Three particles on a line with contact forces, of masses 1, 1 and 1

In the 1D continuum (ħ = 1), three particles with masses 1, 1 and 1 have
H = p₁²/2 + p₂²/2 + p₃²/2 − 2δ(x₁₂) − δ(x₁₃) − 3δ(x₂₃).
E is the bottom of the spectrum at zero total momentum, with no exchange symmetry imposed. Here xᵢⱼ = xᵢ − xⱼ.

Final and intermediate bounds are rounded outwards (lower ones down, upper ones up). Percentage gaps come from the printed bounds.

1. Pairs. If the momentum k is conjugate to a separation x, the lowest level of ak² − gδ(x) is −g²/(4a). A sum of such terms is at least the sum of their minima, and repulsions can be dropped. If each particle splits its kinetic energy equally among its pairs, they get a = 1/2, 1/2, 1/2, and E ≥ −(4/(1/2) + 1/(1/2) + 9/(1/2))/4 = −7.

2. Better shares. Each of these momenta is conjugate to its pair's separation, and is squared using p₁ + p₂ + p₃ = 0:
k₁₂ = 0.7p₁ − 0.3p₂, k₁₂² = 0.7p₁² + 0.3p₂² − 0.21p₃²
k₁₃ = 2p₁/3 − p₃/3, k₁₃² = 2p₁²/3 − 2p₂²/9 + p₃²/3
k₂₃ = 0.42p₂ − 0.58p₃, k₂₃² = −0.2436p₁² + 0.42p₂² + 0.58p₃²
The kinetic energy is at least 0.679k₁₂² + 0.365k₁₃² + 0.898k₂₃², term by term:
p₁²: 0.7·0.679 + (2/3)·0.365 − 0.2436·0.898 ≤ 1/2
p₂²: 0.3·0.679 − (2/9)·0.365 + 0.42·0.898 ≤ 1/2
p₃²: −0.21·0.679 + (1/3)·0.365 + 0.58·0.898 ≤ 1/2
So E ≥ −(4/0.679 + 1/0.365 + 9/0.898)/4 ≥ −4.664.

3. Local energy. The kinks of ψ = exp(−(1/2)(2|x₁₂| + |x₁₃| + 3|x₂₃|)) cancel every δ. With the particles in a given order, ψ decays along each gap at a rate that sums the coefficients across it. Let Q = Σ (change of rate at a particle)²/(its mass). With rates in units of 1/2, Hψ/ψ = −(1/8)Q. Up to symmetry the orders are
123: rates 3, 4; Q = 3² + 1² + 4² = 26
132: rates 3, 5; Q = 3² + 2² + 5² = 38
213: rates 5, 4; Q = 5² + 1² + 4² = 42
By Barta's inequality the worst order, 213, gives E ≥ −(1/8)·42 = −5.25.

4. The same ψ as a trial state. An order's weight is its relative multiplicity (1 unless marked) over the product of its rates:
Σ weights = 1/12 + 1/15 + 1/20 = 0.2,
Σ weights·Q = 26/12 + 38/15 + 42/20 = 6.8,
so E ≤ −(1/8)·6.8/0.2 = −4.25.

Result: −4.664 ≤ E ≤ −4.25. Relative to the trial state's total binding, 4.25, the gaps are 64.7% (equal shares), 9.7% (tuned shares) and 23.5% (local energy). Orders equivalent to 213 hold 25.0% of ψ², and those equivalent to 123, with the largest weight, hold 41.7%.

The same argument bounds each pair of fragments. Their largest Q add up to one of these values, each shown for one split:
23 and 1: 3² + 3² = 18
13 and 2: 1² + 1² = 2
12 and 3: 2² + 2² = 8
So the break-up threshold is at least −(1/8)·18 = −2.25, and the cluster is bound by at least 2.

Second case. Three particles with masses 1, 1 and 1 have
H = p₁²/2 + p₂²/2 + p₃²/2 − δ(x₁₂) − δ(x₁₃) − 6δ(x₂₃).

1. Pairs. If each particle splits its kinetic energy equally among its pairs, they get a = 1/2, 1/2, 1/2, and E ≥ −(2/(1/2) + 36/(1/2))/4 = −19.

2. Better shares. Each of these momenta is conjugate to its pair's separation, and is squared using p₁ + p₂ + p₃ = 0:
k₁₂ = 0.9p₁ − p₂/10, k₁₂² = 0.9p₁² + p₂²/10 − 0.09p₃²
k₁₃ = 0.9p₁ − p₃/10, k₁₃² = 0.9p₁² − 0.09p₂² + p₃²/10
k₂₃ = p₂/2 − p₃/2, k₂₃² = −p₁²/4 + p₂²/2 + p₃²/2
The kinetic energy is at least 0.415k₁₂² + 0.415k₁₃² + 0.991k₂₃², term by term:
p₁²: 0.9·0.415 + 0.9·0.415 − (1/4)·0.991 ≤ 1/2
p₂²: 0.1·0.415 − 0.09·0.415 + (1/2)·0.991 ≤ 1/2
p₃²: −0.09·0.415 + 0.1·0.415 + (1/2)·0.991 ≤ 1/2
So E ≥ −(2/0.415 + 36/0.991)/4 ≥ −10.29.

3. Local energy. The kinks of ψ = exp(−(1/2)(|x₁₂| + |x₁₃| + 6|x₂₃|)) cancel every δ. With rates in units of 1/2, Hψ/ψ = −(1/8)Q. Up to symmetry, with relative multiplicities marked ×, the orders are
123 (×2): rates 2, 7; Q = 2² + 5² + 7² = 78
213: rates 7, 7; Q = 7² + 7² = 98
By Barta's inequality the worst order, 213, gives E ≥ −(1/8)·98 = −12.25.

4. The same ψ as a trial state.
Σ weights = 2/14 + 1/49 = 8/49 ≤ 0.16327,
Σ weights·Q = 156/14 + 98/49 = 92/7 ≥ 13.142,
so E ≤ −(1/8)·13.142/0.16327 ≤ −10.06.

Result: −10.29 ≤ E ≤ −10.06. Relative to the trial state's total binding, 10.06, the gaps are 88.9% (equal shares), 2.3% (tuned shares) and 21.8% (local energy). Orders equivalent to 213 hold 12.5% of ψ², and those equivalent to 123, with the largest weight, hold 87.5%.

The same argument bounds each pair of fragments. Their largest Q add up to one of these values, each shown for one split:
23 and 1: 6² + 6² = 72
13 and 2: 1² + 1² = 2
So the break-up threshold is at least −(1/8)·72 = −9, and the cluster is bound by at least 1.06.